How a Zeeman field on C6 polarizes the rest of [CH₂CHCHCHCHCHCH₂]⁺

C₇H₉⁺ is the planar all-trans zigzag CH₂–CH–CH–CH–CH–CH–CH₂, numbered 1 to 7 in that order. Its chain bonds lie in the yz plane at ±30° to +y, with the even atoms towards +z, and all its angles are 120°. Its bonds, and their symmetric copies, are C1–C2 = 1.36, C2–C3 = 1.43, C3–C4 = 1.40 and C–H = 1.09 Å. Ĥ is the Coulomb Hamiltonian of 6 π electrons (44 more are frozen) in 7 orbitals: π₁² π₂² π₃² of Hartree–Fock (RHF) in cc-pVDZ, and the 4 virtual π combinations closest to the STO-3G space. Its rounded integrals define a finite-basis problem, not the continuum one. Energies are in Eh, with totals counted from E(RHF) = −270.042 Eh. The Fock levels are π₁ −0.650 (27% on C4), π₂ −0.584 (26% each on C2 and C6), π₃ −0.491 (28% on C4), π₄ −0.110 (32% each on C3 and C5), π₅ 0.050, π₆ 0.163 (24% each on C2 and C6) and π₇ 0.228 (22% on C4). Percentages are uncertified weights of orbitals on atoms and, below, of vectors in excitations i → a of the RHF determinant (only the largest are listed).

ψ is the lowest of 254 ¹A₁ states (in C₂v), with energy E₀. Let O_b be the π spin S_z on atom b, in Löwdin-orthogonalized projections of the valence STO-3G functions. Adding −εO_a to Ĥ, where a is C6, changes ⟨O_b⟩ by εR_b to first order. Bound R_b, first when b is C1. Bounds are rounded outwards. Widths are taken from the printed bounds; other table entries, intermediate steps and diagnostics use unrounded values.

As an exception, the self-response's ratio to the uncoupled one comes from the printed numbers. Its range is rounded outwards.

R_b = 2⟨f|K⁻¹|g⟩, where K = Ĥ − E₀, and f and g are O_aψ and O_bψ, both triplets. An untimed diagonalization, then verified, supplies ψ and the gap in K ⪰ Δ for each symmetry in which f has a part:
symmetry | states | lowest state | Δ | f consists of | ‖f‖ | ‖g‖ | ⟨f, g⟩
³A₁ | 288 | 59% π₂ → π₄ | 0.182 | 46% π₂ → π₆ and 14% π₃ → π₇ | 0.2783 | 0.2745 | −0.0627
³B₂ | 300 | 85% π₃ → π₄ | 0.125 | 27% π₃ → π₆ and 25% π₂ → π₇ | 0.2781 | 0.2867 | 0.0638

For any x and y, with residuals r = f − Kx and s = g − Ky, J = ⟨f, y⟩ + ⟨x, s⟩ is off by ⟨r|K⁻¹|s⟩. As ‖2K⁻¹ − 1/Δ‖ ≤ 1/Δ, R_b lies in 2J + (⟨r, s⟩ ± ‖r‖‖s‖)/Δ, summed over symmetries (Barnsley–Robinson). With x = y = 0 this is (−0.06266 ± 0.2783×0.2745)/0.182 + (0.06381 ± 0.2781×0.2867)/0.125 ≈ [−0.90, 1.23]. Taking x = f/ω, with f's mean excitation energy ω = 0.304 and 0.305, and y likewise, gives 0.0294 + (−0.005081 ± 0.09175×0.08362)/0.182 + (0.005844 ± 0.09196×0.1151)/0.125 ≈ [−0.08, 0.18]. Later rows make J stationary in larger spaces: the span of O_cψ over all atoms c, or excitations of the determinant. Widths are relative to the uncertified R_b = 0.0535.
x and y | dimension | ms | 2J | centre shift | ± | R_b | relative width | R_a
x = y = 0 | 0 | 4 | 0 | 0.166 | 1.058 | [−0.90, 1.23] | 3980% | [0.00, 2.09]
x ∝ f, y ∝ g | 2 | 4 | 0.029 | 0.019 | 0.127 | [−0.08, 0.18] | 486% | [1.01, 1.25]
span of all O_cψ | 6 | 5 | 0.0529 | 0.001 | 0.0279 | [0.025, 0.082] | 107% | [1.114, 1.165]
singles | 12 | 6 | 0.031 | 0.191 | 0.924 | [−0.71, 1.15] | 3480% | [0.88, 2.34]
up to doubles | 96 | 5 | 0.024 | 0.202 | 0.901 | [−0.68, 1.13] | 3380% | [0.90, 2.31]
up to triples | 312 | 6 | 0.053 | 0.013 | 0.065 | [0.00, 0.14] | 262% | [1.121, 1.214]
up to quadruples | 510 | 9 | 0.0526 | 0.0126 | 0.0433 | [0.021, 0.109] | 164% | [1.124, 1.190]
up to quintuples | 582 | 13 | 0.0534798 | 0.0000116 | 0.0000196 | [0.053471, 0.053512] | 0.077% | [1.129687, 1.129706]

Pooling the symmetries, with one gap and total norms, would make the doubles' interval 1.2 times as wide. The 6 vectors made from the correlated ψ give an interval 32 times narrower than the 96 excitations of the determinant.

For all atoms, beside the uncertified sum over uncoupled RHF orbitals:
b | bonds from C6 | ⟨f, g⟩ | uncoupled | x ∝ f, y ∝ g | span of all O_cψ | up to quintuples | first of all the trial spaces to fix the sign
C6 | 0 | 0.1548 | 0.346 | [1.01, 1.25] | [1.114, 1.165] | [1.129687, 1.129706] | x ∝ f, y ∝ g
C5 | 1 | −0.0339 | −0.061 | [−0.34, −0.05] | [−0.23, −0.12] | [−0.165665, −0.165624] | x ∝ f, y ∝ g
C7 | 1 | −0.1265 | −0.272 | [−1.26, −1.00] | [−1.177, −1.120] | [−1.145951, −1.145910] | x ∝ f, y ∝ g
C4 | 2 | 0.0048 | 0.004 | [0.03, 0.15] | [0.068, 0.119] | [0.093253, 0.093262] | x ∝ f, y ∝ g
C3 | 3 | −0.0005 | −0.013 | [−0.11, 0.18] | [−0.01, 0.10] | [0.042059, 0.042100] | up to quadruples
C2 | 4 | 0.0001 | 0.0002 | [−0.14, 0.10] | [−0.037, 0.015] | [−0.006959, −0.006940] | up to quintuples
C1 | 5 | 0.0012 | −0.005 | [−0.08, 0.18] | [0.025, 0.082] | [0.053471, 0.053512] | span of all O_cψ

Alternation of the sign with the number of bonds provably fails at C3, C2 and C1. The uncoupled estimate has the wrong sign at C3 and C1. By the best bounds on R_a, the self-response is 3.26 to 3.27 times the uncoupled one.